Three different atoms in a one-dimensional trap

Atoms A, B and C of masses 2, 4 and 3 move on a continuous line, each in a harmonic trap with ħ = ω = 1. Pairs repel by gδ(x − x′), with g(AB) = 0.5, g(AC) = 5 and g(BC) = 3. E is the third level of odd parity of the internal motion, without the centre of mass's ½.

Bounds are rounded outwards (lower ones down, upper ones up). Gaps come from the printed numbers.

In mass-scaled coordinates this is a plane oscillator, where a pair of reduced mass μ makes a δ line of strength γ = g√μ: 0.5√(4/3) = 0.57735 for AB, 5√(6/5) = 5.4772 for AC and 3√(12/7) = 3.9279 for BC. Each ordering fills a wedge of angle φ, with cos²φ = (4/3) × (6/5)/2² = 2/5 (50.768°) for BAC, cos²φ = (4/3) × (12/7)/4² = 1/7 (67.792°) for ABC and cos²φ = (6/5) × (12/7)/3² = 8/35 (61.439°) for ACB. Free levels are 2, 2, 4, 4, 4, 4, 6, 6, …, and hard cores on all three pairs give 1 + 180°/50.768° in BAC, so 4 ≤ E ≤ 4.546.

Weinstein weakens each line by letting it act on only n Hermite modes. With G their free resolvent, each negative eigenvalue of 1/γ + G(ε) is a level lifted above ε. One mode for each line lifts this level by less than 0.01.

Rayleigh–Ritz with polynomials in each wedge's polar coordinates gives upper bounds. Gaps are relative to the shift from 4, about 0.0441.
n | trial functions | lower | upper | gap | time
1 | hard cores | 4.00 | 4.55 | 1247% | 0.19 s
2 | 18 | 4.04 | 4.18 | 317% | 0.20 s
4 | 60 | 4.044126 | 4.044176 | 0.11% | 0.25 s
8 | 126 | 4.0441373 | 4.0441389 | 0.0036% | 0.31 s
16 | 270 | 4.04413854 | 4.04413878 | 0.00054% | 0.45 s
So 4.04413854 ≤ E ≤ 4.04413878. Eight modes give 4.003 without AB (whose trial ⟨V⟩ is 0.038), 4.024 without AC (whose trial ⟨V⟩ is 0.009) and 4.039 without BC (whose trial ⟨V⟩ is 0.001).

The same methods enclose the other low levels of this symmetry.
level | free | bounds (lower at n = 8) | all cores hard
lowest | 2 | [2.694711, 2.694761] | 1 + 180°/67.792° ≈ 3.655 in ABC
second | 2 | [3.447504, 3.447586] | 1 + 180°/61.439° ≈ 3.930 in ACB
fourth | 4 | [4.63561, 4.63578] | 3 + 180°/67.792° ≈ 5.655 in ABC
fifth | 4 | [5.35412, 5.35441] | 3 + 180°/61.439° ≈ 5.930 in ACB
sixth | 4 | [5.405006, 5.405085] | 1 + 360°/67.792° ≈ 6.310 in ABC

Scaling all couplings:
g(AB), g(AC), g(BC) | lower at n = 16 | upper
0.05, 0.5, 0.3 | 4.0040247 | 4.0040248
0.25, 2.5, 1.5 | 4.0209617 | 4.0209619
1, 10, 6 | 4.0952875 | 4.0952885
5, 50, 30 | 4.3521422 | 4.3521442